Smearing bounds for an electron gas in three bands

Point charges Z fill space on a rigid background of charge density −3/(4πr_s³), with Coulomb forces, in Hartree units. We bound the ground-state energy per particle, ε, at r_s = 0.2, 3, 20 and 50.

Species | Fixed share | Z | Principal masses | Statistics
A | 0.3 | 1 | 1, 1, 5 | Fermi, two flavours
B | 0.2 | 1 | 4, 4, 8 | Fermi, twelve flavours
C | 0.5 | 1 | 5, 5, 100 | Fermi, eight flavours

Bounds are rounded outwards (lower ones down, upper ones up), and each species' trial energy is rounded up. Gaps come from the printed numbers.

Following Lieb and Narnhofer, smear each charge over a radius R, with a share Q(y) of it within yR. By Newton's theorem that lowers the repulsion, and with the self-energies Z²α/R added the electrostatic energy is positive. Here α = (1 + ∫₀¹Q²/y² dy)/2. The background costs ZβR²/(2r_s³) more, with β = ∫₀¹y² dQ. The best R = r_s∛(Zα/β) bounds the potential energy by −cZ^(5/3)/r_s, where c = (3/2)∛(α²β).

(a) The density ∝ (1 + 2y³)(1 − y)/y has Q = (15/7)y² − (10/7)y³ + (12/7)y⁵ − (10/7)y⁶, so Q²/y² = (225/49)y² − (300/49)y³ + (100/49)y⁴ + (360/49)y⁵ − (540/49)y⁶ + (200/49)y⁷ + (144/49)y⁸ − (240/49)y⁹ + (100/49)y¹⁰. Then 2α = 1 + 75/49 − 75/49 + 20/49 + 60/49 − 540/343 + 25/49 + 16/49 − 24/49 + 100/539 = 6002/3773, and β = 15/14 − 6/7 + 60/49 − 15/14 = 18/49. So ∛(α/β) = 1.294 and c ≤ 0.9223.

(b) The density ∝ y(1 + 5y)(1 − y⁶) has Q = (55/153)y⁴ + (220/153)y⁵ − (22/153)y¹⁰ − (100/153)y¹¹, so Q²/y² = (3025/23409)y⁶ + (24200/23409)y⁷ + (48400/23409)y⁸ − (2420/23409)y¹² − (20680/23409)y¹³ − (44000/23409)y¹⁴ + (484/23409)y¹⁸ + (4400/23409)y¹⁹ + (10000/23409)y²⁰. Then 2α = 1 + 3025/163863 + 3025/23409 + 48400/210681 − 2420/304317 − 10340/163863 − 8800/70227 + 484/444771 + 220/23409 + 10000/491589 = 441449305/364267449, and β = 110/459 + 1100/1071 − 55/459 − 1100/1989 = 24805/41769. So ∛(α/β) = 1.007 and c ≤ 0.9029.

(c) The density ∝ y³(1 + 3y)(1 − y) has Q = (28/13)y⁶ + (48/13)y⁷ − (63/13)y⁸, so Q²/y² = (784/169)y¹⁰ + (2688/169)y¹¹ − (1224/169)y¹² − (6048/169)y¹³ + (3969/169)y¹⁴. Then 2α = 1 + 784/1859 + 224/169 − 1224/2197 − 432/169 + 1323/845 = 144944/120835, and β = 21/13 + 112/39 − 252/65 = 119/195. So ∛(α/β) = 0.9942 and c ≤ 0.9049.

The uniform ball has α = β = 3/5 and c = 9/10, the best of these. Ideal Fermi seas, with the masses' geometric mean, bound the kinetic energy by (0.3 × 0.28958 + 0.2 × 0.022709 + 0.5 × 0.020353)/r_s² = 0.10159/r_s². From above, fermions take the best of a Fermi sea, a polarized one and a polarized determinant of Gaussians on a bcc lattice. The species are either mixed but independent, or apart in neutral domains, and the table has each one's energy per particle.

r_s | 0.2 | 3 | 20 | 50
ε ≥, (a) | −2.072 | −0.2962 | −0.04587 | −0.01841
ε ≥, (b) | −1.975 | −0.2897 | −0.04490 | −0.01802
ε ≥, (c) | −1.985 | −0.2904 | −0.04500 | −0.01806
ε ≥, uniform balls | −1.961 | −0.2888 | −0.04475 | −0.01796
A mixed | 5.788 (sea) | −0.0708 (polarized) | −0.02212 (crystal) | −0.01000 (crystal)
B mixed | −0.161 (sea) | −0.1158 (crystal) | −0.02276 (crystal) | −0.00961 (crystal)
C mixed | −0.450 (sea) | −0.1615 (crystal) | −0.03117 (crystal) | −0.01311 (crystal)
ε ≤, mixed | 1.480 | −0.1251 | −0.02677 | −0.01147
A apart | 13.986 (sea) | −0.0727 (sea) | −0.03042 (crystal) | −0.01428 (crystal)
B apart | 0.413 (sea) | −0.1675 (crystal) | −0.03713 (crystal) | −0.01598 (crystal)
C apart | −0.401 (sea) | −0.1922 (crystal) | −0.03858 (crystal) | −0.01635 (crystal)
ε ≤, apart | 4.078 | −0.1514 | −0.03584 | −0.01565
best gap/(0.9/r_s) | 76% | 46% | 20% | 13%